²⁶Ne in the d5/2–s1/2–d3/2 shell model with a Gaussian force, spin 5

²⁶Ne is modelled as two protons and eight neutrons outside an inert ¹⁶O core, in the finite basis of the orbits 0d5/2, 1s1/2 and 0d3/2 at ε = 0, 0.9 and 5.1 MeV. They interact only through the force v exp(−r₁₂²/b²), for oscillator orbitals of length b, with v = −30, −30, 6 and 6 MeV in triplet-even, singlet-even, triplet-odd and singlet-odd states. Bound E, the lowest of the 525 levels with spin I = 5.

Bounds are rounded outwards (lower ones down, upper ones up). Gaps come from the printed numbers, and each set of other percentages is rounded to sum to 100%, counting any unlisted rest.

Diagonal elements of the interaction V, in MeV:
d5/2–d5/2, J = 0…5: −2.31, −1.21, −0.68, −1.12, −0.30, −2.35
d5/2–s1/2, J = 2, 3: −0.76, −2.32 (T = 0) and −1.28, 0.28 (T = 1)
d5/2–d3/2, J = 1…4: −3.13, −1.85, −0.94, −2.35 (T = 0) and 0.43, −0.17, 0.21, −1.84 (T = 1)
s1/2–s1/2, J = 0, 1: −2.44, −2.44
s1/2–d3/2, J = 1, 2: −2.32, −1.28 (T = 0) and 0.28, −0.76 (T = 1)
d3/2–d3/2, J = 0…3: −1.40, −1.21, −0.35, −1.93
Between J = 0 pairs in d5/2, s1/2, d3/2, V ≈ [−2.31, −0.80, −2.23; −0.80, −2.44, −0.66; −2.23, −0.66, −1.40].

Average over all determinants of protons (d5/2)², neutrons (d5/2)⁶ (s1/2)². Pair counts times means of the unrounded V, isospin 0 then 1, are 7·(−1.7791) + 21·(−0.5611) for d5/2–d5/2, 2·(−1.6679) + 14·(−0.3706) for d5/2–s1/2 and 1·(−2.4413) for s1/2–s1/2. With Σε = 1.8, this centroid, taken without regard to spin, is −33.40.

H is the sum over 45 pairs of V + (ε₁ + ε₂)/9, whose lowest eigenvalues, with their (J, T), are at least −4.268 (0, 1), −4.239 (1, 0), −3.038 (3, 0) and −2.838 (2, 1). So E ≥ 45·(−4.268) ≥ −192.06. By Yang's bound one pair state holds at most 10·16/(2·24) = 10/3 pairs, so filling the multiplets gives E ≥ 10·(−4.268) + 10·(−4.239) + (70/3)·(−3.038) + (5/3)·(−2.838) ≥ −160.69.

Minimizing ⟨H⟩ over two-body density matrices that obey necessary conditions gives a lower bound. Coupled to good angular momentum, the matrix has 63 entries, with ⟨I²⟩ = 30 (which fixes the spin only on average) and ⟨T²⟩ ≥ 12. D, Q and G require ⟨O†O⟩ ≥ 0 for O = aa, a†a† and a†a, and T1 and T2 require ⟨O†O + OO†⟩ ≥ 0 for a†a†a† and a†a†a, in blocks labelled by the rank and isospin of O. Where a row's optimum clearly violates a block not yet imposed, one is named. The last row gives up isospin averaging, to fix exactly Z = 2 valence protons.
conditions | blocks, largest size | E ≥ | gap | violated eigenvalue | time
D | 10, 5 | −145.08 | 2398% | G(1, 0): −6.2 | 40 ms
DQ | 20, 5 | −143.93 | 2373% | G(1, 0): −4.0 | 70 ms
DG | 22, 8 | −48.51 | 313% | Q(1, 0): −0.10 | 0.1 s
DQG | 32, 8 | −48.09 | 303% | T2(3/2, 1/2): −0.25 | 0.1 s
+T1 | 45, 22 | −44.57 | 227% | T2(1/2, 1/2): −0.12 | 0.2 s
+T2 | 60, 66 | −40.55 | 141% | – | 1 s
+sharp Z | 64, 130 | −36.86 | 61% | – | 15 s
From above, diagonalization (1,158 states, 0.2 s) gives −34.04. So −36.86 ≤ E ≤ −34.04 MeV, with the lower bound from the +sharp Z row, whose own certificate isn't printed. Gaps to that upper bound are shares of 4.63 MeV, the depth of V's lowest eigenvalue.

In the trial state, the DQG certificate's squares make up its gap of 14.05 MeV (G 80%, D 16%, Q 4%). Of its 12 G blocks, these matter most. Listed, from unrounded values, are the lowest eigenvalue at the DQ optimum, the MeV lost if the block is dropped, its squares' value in the trial state, and the main transitions in its leading square.
block | eigenvalue | loss | value | transitions
(1, 0) | −4.00 | 27 | 0.94 | 59% d3/2→d5/2, 14% s1/2→s1/2, 10% d3/2→d3/2
(3, 0) | −2.13 | 6.2 | 1.81 | 28% d3/2→d5/2, 26% d5/2→d5/2, 22% d5/2→s1/2
(2, 0) | −2.22 | 3.1 | 1.10 | 58% d3/2→d5/2, 18% d3/2→s1/2, 7% d5/2→d3/2
(1, 1) | −1.19 | 2.4 | 4.83 | 48% d3/2→d5/2, 19% d5/2→d5/2, 15% s1/2→s1/2
(2, 1) | −0.48 | 0.96 | 2.49 | 28% d3/2→s1/2, 22% s1/2→d5/2, 15% d3/2→d5/2

The orbits' occupations (uncertified), and the number of pairs in the fullest J = 0 isotriplet:
optimum | d5/2 | s1/2 | d3/2 | pairs
DQ | 5.60 | 2.00 | 2.40 | 24.21
DQG | 6.12 | 2.09 | 1.79 | 1.45
+T1 | 6.08 | 1.89 | 2.03 | 1.92
+T2 | 6.72 | 2.22 | 1.06 | 1.60
diagonalization | 6.07 | 2.62 | 1.30 | 1.28

The lowest level of each of these spins, with the same H, has these two lower bounds and upper bound:
I | DQG | +T2, proton number fixed exactly | E ≤
0 | −49.66 | −39.52 | −39.20
1 | −49.58 | −39.39 | −34.46
2 | −49.38 | −39.09 | −37.71
3 | −49.06 | −38.57 | −35.22
4 | −48.64 | −37.83 | −36.03
5 | −48.09 | −36.86 | −34.04
6 | −47.43 | −35.66 | −33.66
These figures can't order I = 1 against I = 0. Above the I = 0 level, I = 2 lies at 0.11 to 1.81, I = 4 lies at 1.37 to 3.49 and I = 3 lies at 0.63 to 4.30 MeV, and I = 5 and 6 lie above it too. A mixture of the I = 0 and 6 trial states has the same ⟨I²⟩ as I = 5 and an energy of at most −35.24, so no further positivity condition could lift that spin's bound above that energy.